Low levels of a rounded cone, bounded by tangent power laws

In the continuum in three dimensions, H = −∇² + V(r) (ħ = 1, mass ½), with V(r) = 5√(1 + r²). A level (n,ℓ) has n radial nodes and angular momentum ℓ. Bound (0,0), (0,1), (1,0), (1,1), (0,3), (0,4), (2,1), (1,3) and (3,0), with errors relative to each level's kinetic energy.

Bounds are rounded outwards (lower ones down, upper ones up). Errors and gaps come from the printed numbers.

Here V′ = 5r/√(1 + r²) is positive, and V″ = 5/(1 + r²)^(3/2). If V is a convex function of h(r), each tangent c + a h lies below V and bounds every level from below, by min–max. Concavity gives upper bounds. Any contact radius t is valid. The tables round the best t, and give the tangent's a and c, the level in the potential a h, and the bound that results. Errors are measured from the middle of the node count's intervals, in the last table.

For h = −1/r, rV″ + 2V′ = 5r(3 + 2r²)/(1 + r²)^(3/2) is positive, so V is convex in h. Then a = 5t³/√(1 + t²) and c = 5(1 + 2t²)/√(1 + t²). The Coulomb levels give E ≥ c − 0.25a²/N², with N = n + ℓ + 1. This is best where t³V′ = 5t⁴/√(1 + t²) equals 2N².
level | N | t | a | c | level of a h | lower | error
(0,0) | 1 | 0.85 | 2.3396 | 9.315 | −1.368 | 7.94 | 64%
(0,1) | 2 | 1.27 | 6.336 | 13.071 | −2.509 | 10.56 | 36%
(1,0) | 2 | 1.27 | 6.336 | 13.071 | −2.509 | 10.56 | 85%
(1,1) | 3 | 1.62 | 11.166 | 16.412 | −3.463 | 12.94 | 63%
(0,3) | 4 | 1.93 | 16.537 | 19.437 | −4.273 | 15.16 | 18%
(0,4) | 5 | 2.2 | 22.031 | 22.097 | −4.854 | 17.24 | 15%
(2,1) | 4 | 1.93 | 16.537 | 19.437 | −4.273 | 15.16 | 73%
(1,3) | 5 | 2.2 | 22.031 | 22.097 | −4.854 | 17.24 | 40%
(3,0) | 4 | 1.93 | 16.537 | 19.437 | −4.273 | 15.16 | 93%

For h = r², rV″ − V′ = −5r³/(1 + r²)^(3/2) is negative, so V is concave in h. Then a = 2.5/√(1 + t²) and c = 2.5(2 + t²)/√(1 + t²). The oscillator gives E ≤ c + M√a, with M = 4n + 2ℓ + 3. This is best where t³V′ = 5t⁴/√(1 + t²) equals 0.5M².
level | M | t | a | c | level of a h | upper | error
(0,0) | 3 | 1.07 | 1.707 | 5.368 | 3.920 | 9.29 | 8.7%
(0,1) | 5 | 1.45 | 1.4193 | 5.823 | 5.957 | 11.78 | 6.8%
(1,0) | 7 | 1.78 | 1.2245 | 6.329 | 7.746 | 14.08 | 12%
(1,1) | 9 | 2.1 | 1.075 | 6.890 | 9.331 | 16.23 | 12%
(0,3) | 9 | 2.1 | 1.075 | 6.890 | 9.331 | 16.23 | 4.9%
(0,4) | 11 | 2.4 | 0.96154 | 7.462 | 10.786 | 18.25 | 4.1%
(2,1) | 13 | 2.6 | 0.89745 | 7.862 | 12.315 | 20.18 | 14%
(1,3) | 13 | 2.6 | 0.89745 | 7.862 | 12.315 | 20.18 | 9.8%
(3,0) | 15 | 2.9 | 0.81498 | 8.484 | 13.541 | 22.03 | 15%

For h = r, V″ = 5/(1 + r²)^(3/2) is positive, so V is convex in h. Then a = 5t/√(1 + t²) and c = 5/√(1 + t²). By scaling, E ≥ c + ε a^(2/3), where ε is a node-count bound for −∇² + r.
level | ε | t | a | c | level of a h | lower | error
(0,0) | 2.3381 | 1.02 | 3.5704 | 3.500 | 5.462 | 8.96 | 9.2%
(0,1) | 3.3612 | 1.4 | 4.0687 | 2.906 | 8.566 | 11.47 | 4.1%
(1,0) | 4.0879 | 1.68 | 4.2965 | 2.557 | 10.804 | 13.36 | 7.6%
(1,1) | 4.8844 | 1.98 | 4.4631 | 2.254 | 13.240 | 15.49 | 4.9%
(0,3) | 5.0509 | 2 | 4.47214 | 2.2361 | 13.7103 | 15.946 | 1.3%
(0,4) | 5.7944 | 2.3 | 4.58535 | 1.9936 | 15.9928 | 17.986 | 0.87%
(2,1) | 6.2076 | 2.5 | 4.6424 | 1.857 | 17.275 | 19.13 | 4.3%
(1,3) | 6.3321 | 2.5 | 4.6424 | 1.857 | 17.621 | 19.47 | 2.3%
(3,0) | 6.7867 | 2.7 | 4.6887 | 1.737 | 19.012 | 20.74 | 4.9%

A validated node count gives the true levels. They are shown with the gap between the best bounds above, the uncertified kinetic energy and mean radius, and the local power 1 + rV″/V′ there:
level | E between | envelope gap | ⟨T⟩ | ⟨r⟩ | power
(0,0) | 9.129 and 9.130 | 18% | 1.85 | 1.01 | 1.50
(0,1) | 11.586 and 11.587 | 11% | 2.86 | 1.40 | 1.34
(1,0) | 13.635 and 13.636 | 20% | 3.62 | 1.67 | 1.26
(1,1) | 15.707 and 15.708 | 17% | 4.41 | 1.98 | 1.20
(0,3) | 16.0062 and 16.0063 | 6.2% | 4.58 | 2.04 | 1.19
(0,4) | 18.0323 and 18.0324 | 5.0% | 5.33 | 2.33 | 1.16
(2,1) | 19.378 and 19.379 | 18% | 5.74 | 2.48 | 1.14
(1,3) | 19.607 and 19.608 | 12% | 5.86 | 2.53 | 1.14
(3,0) | 21.049 and 21.050 | 20% | 6.33 | 2.70 | 1.12

Of the eight steps between these levels in order of energy, the envelopes prove (0,0) < (0,1), (0,1) < (1,0), (1,0) < (1,1), (0,3) < (0,4), (0,4) < (2,1) and (1,3) < (3,0). Convexity in −1/r itself (Baumgartner–Grosse–Martin) puts (1,0) above (0,1), (1,3) above (0,4) and (3,0) above (2,1), in fact by 2.0, 1.6 and 1.7. Concavity in r² puts (1,1) below (0,3) and (2,1) below (1,3), in fact by 0.30 and 0.23.